Weighted clusters for the transverse-field Ising model on a modulated simple cubic lattice, J = (1, 0.4, −0.5, 0.6), h = 0.8

Spins 1/2 with Pauli matrices X, Y, Z sit on an infinite simple cubic lattice with a periodic pattern of couplings. Its 3D cell has four sites (A1, A2, B1, B2), and B1(−1,0,0) is B1 shifted by (−1,0,0) cells. Each cell's twelve bonds form four symmetry classes:
class 1, J₁ = 1: A1–A2 (making dimers)
class 2, J₂ = 0.4: A1–B1, A1–B1(−1,0,0), A1–B2(0,0,−1), A1–B2(−1,0,−1), A2–B1(0,1,0), A2–B1(−1,1,0), A2–B2, A2–B2(−1,0,0) (making sheets)
class 3, J₃ = −0.5: A1–A2(0,−1,−1) (making dimers)
class 4, J₄ = 0.6: B1–B2, B1–B2(0,−1,−1) (making chains)
H = Σ J ZᵢZⱼ − h Σ Xᵢ counts each bond once, with h = 0.8. Bound the ground-state energy per site, e.

Bounds are rounded outwards (lower ones down, upper ones up). Gaps and percentages come from the printed numbers.

Let z₁, z₂, z₃, z₄ be the means of ⟨ZZ⟩ over each class and x(A), x(B) those of ⟨X⟩ over each letter's sites. Then e = 0.25 z₁ + 0.8 z₂ − 0.125 z₃ + 0.3 z₄ − 0.4 x(A) − 0.4 x(B). A site's X term anticommutes with its half of its bonds, of norm 1.55 at an A site and 1.4 at a B site. Their squares add, so e ≥ −(1/2)√(0.8² + 1.55²) − (1/2)√(0.8² + 1.4²) ≥ −1.6784.

Any state bounds e from above. These repeat a unit along the given cell vectors, perhaps with commuting or disjoint gates on top, so that interval arithmetic can evaluate them on the infinite lattice.
optimized unit | repeated by | e ≤
eight unentangled spins | (1,0,0) (0,1,1) (0,1,−1) | −1.3579
eight spins with 24 commuting gates exp(−iθSᶻSᶻ), one a bond, in local axes | (1,0,0) (0,1,1) (0,1,−1) | −1.3596
one 16-site cluster | (2,0,0) (0,1,1) (0,1,−1) | −1.3592
one 16-site cluster joined by four 4-site gates | (2,0,0) (0,1,1) (0,1,−1) | −1.3596

For Anderson's cluster bound, spread one cell's total couplings, 1 for z₁, 3.2 for z₂, −0.5 for z₃, 1.2 for z₄, −1.6 for x(A) and −1.6 for x(B), over the matching terms in a cluster, to make an operator W. Averaged over its symmetry copies, ⟨W⟩ = 4e in the ground state, so e ≥ λ/4 for its lowest eigenvalue λ. The weights can be tuned, and other terms added with weights that cancel over equivalent places, since neither changes that average. These are five of 36 clusters tried with tuned weights, each the best trade-off of bound and simplicity in its size range, except III, picked as a weaker contrast:
I, a square with two of its 16 neighbours: A1, A2, B2, B1, A1(0,0,1), A2(0,−1,0)
II, a square with four of its 16 neighbours: A1, A2, B2, B1, A1(0,0,1), A2(0,−1,0), B1(−1,0,0), B2(−1,0,0)
III, a hexagon with three of its 20 neighbours: A1, B1, B2, A2(1,0,0), B1(0,1,0), B2(0,0,−1), A1(1,0,0), A2, A1(1,1,1)
IV, a class-4 bond with eight of its ten neighbours: B1, B2, A1, A2, A1(1,0,0), A2(1,0,0), A1(0,0,1), A2(0,−1,0), A1(1,0,1), A2(1,−1,0)
V, a class-4 bond with its ten neighbours: B1, B2, B1(0,1,1), B2(0,−1,−1), A1, A2, A1(1,0,0), A2(1,0,0), A1(0,0,1), A2(0,−1,0), A1(1,0,1), A2(1,−1,0)

The table has certified lower bounds on e, with the number of free weights in brackets. The gap is from a row's best bound to the best trial state's energy, relative to that energy's magnitude, 1.3596.
cluster | sites | bonds by class | equal weights | tuned weights | added pair terms | added three-site terms | gap | seconds
I | 6 | 1+4+1+1 | −1.4117 | −1.3645 (2) | −1.3643 (4) | −1.3642 (6) | 0.34% | 0.2
II | 8 | 1+8+1+2 | −1.4070 | −1.3622 (2) | −1.3619 (4) | −1.3618 (11) | 0.16% | 0.8
III | 9 | 2+8+1+2 | −1.5936 | −1.5849 (9) | −1.5848 (35) | −1.5848 (195) | 17% | 5
IV | 10 | 2+8+2+1 | −1.4045 | −1.3612 (2) | −1.3611 (7) | −1.3611 (23) | 0.11% | 1
V | 12 | 2+8+2+3 | −1.4431 | −1.3609 (4) | −1.3607 (17) | not run | 0.081% | 4
On V, tuned weights close 98% of the gap from −1.4431 and added pair terms 0.24%. The 8 sites of II beat the 9 of III by 0.223.

Number the sites of I from 1 to 6. Each row's terms share its weight evenly.
for | terms | equal weight | mean in a ground state of that W | tuned weight
z₁ | 1–2 | 1 | −0.932 | 1
z₂ | 1–4, 2–3 | 1.6 | −0.892 | 2
z₂ | 3–5, 4–6 | 1.6 | −0.610 | 1.2
z₃ | 5–6 | −0.5 | −0.278 | −0.5
z₄ | 3–4 | 1.2 | −0.864 | 1.2
x(A) | 1, 2 | −0.8 | 0.278 | −1.6
x(A) | 5, 6 | −0.8 | 0.758 | 0
x(B) | 3, 4 | −1.6 | 0.366 | −1.6
Equal weights let z₂ be −0.892 on 1–4 but −0.610 on the equivalent 3–5. Tuning gives these two terms the weights 1.0 and 0.60, and both means become −0.862 in a mixture of the tuned W's lowest states. With these rounded weights, interval Cholesky factorization proves W ≥ −5.4585, so e ≥ −1.3647. The table's −1.3645 comes from a separate certificate, with the weights tuned to seven decimals.

The best lower bound is the table's entry for V with added pair terms, whose certificate isn't printed. So −1.3607 ≤ e ≤ −1.3596. Diagonalizing 16 sites with periods (1,1,1) (1,−1,−1) (0,1,−1) gives an uncertified −1.3597.

Retuning cluster IV, without added terms, at other values of h gives these bounds, beside some of its uncertified means:
h | e ≥ | x(A) | x(B)
0.2 | −1.2334 | 0.10 | 0.07
0.4 | −1.2585 | 0.19 | 0.14
0.6 | −1.3009 | 0.29 | 0.22
1 | −1.4410 | 0.51 | 0.40
1.2 | −1.5458 | 0.66 | 0.54
1.6 | −1.8417 | 0.86 | 0.80
Used as a trial state at another h, the original ground state has energy e + (−0.5 x(A) − 0.5 x(B))(h − 0.8), which can't be below that row's bound. Since e ≤ −1.3596, h = 1 gives 0.5 x(A) + 0.5 x(B) ≤ (−1.4410 + 1.3596)/(−0.2) ≤ 0.407 and h = 0.6 gives 0.5 x(A) + 0.5 x(B) ≥ (−1.3009 + 1.3596)/0.2 ≥ 0.293.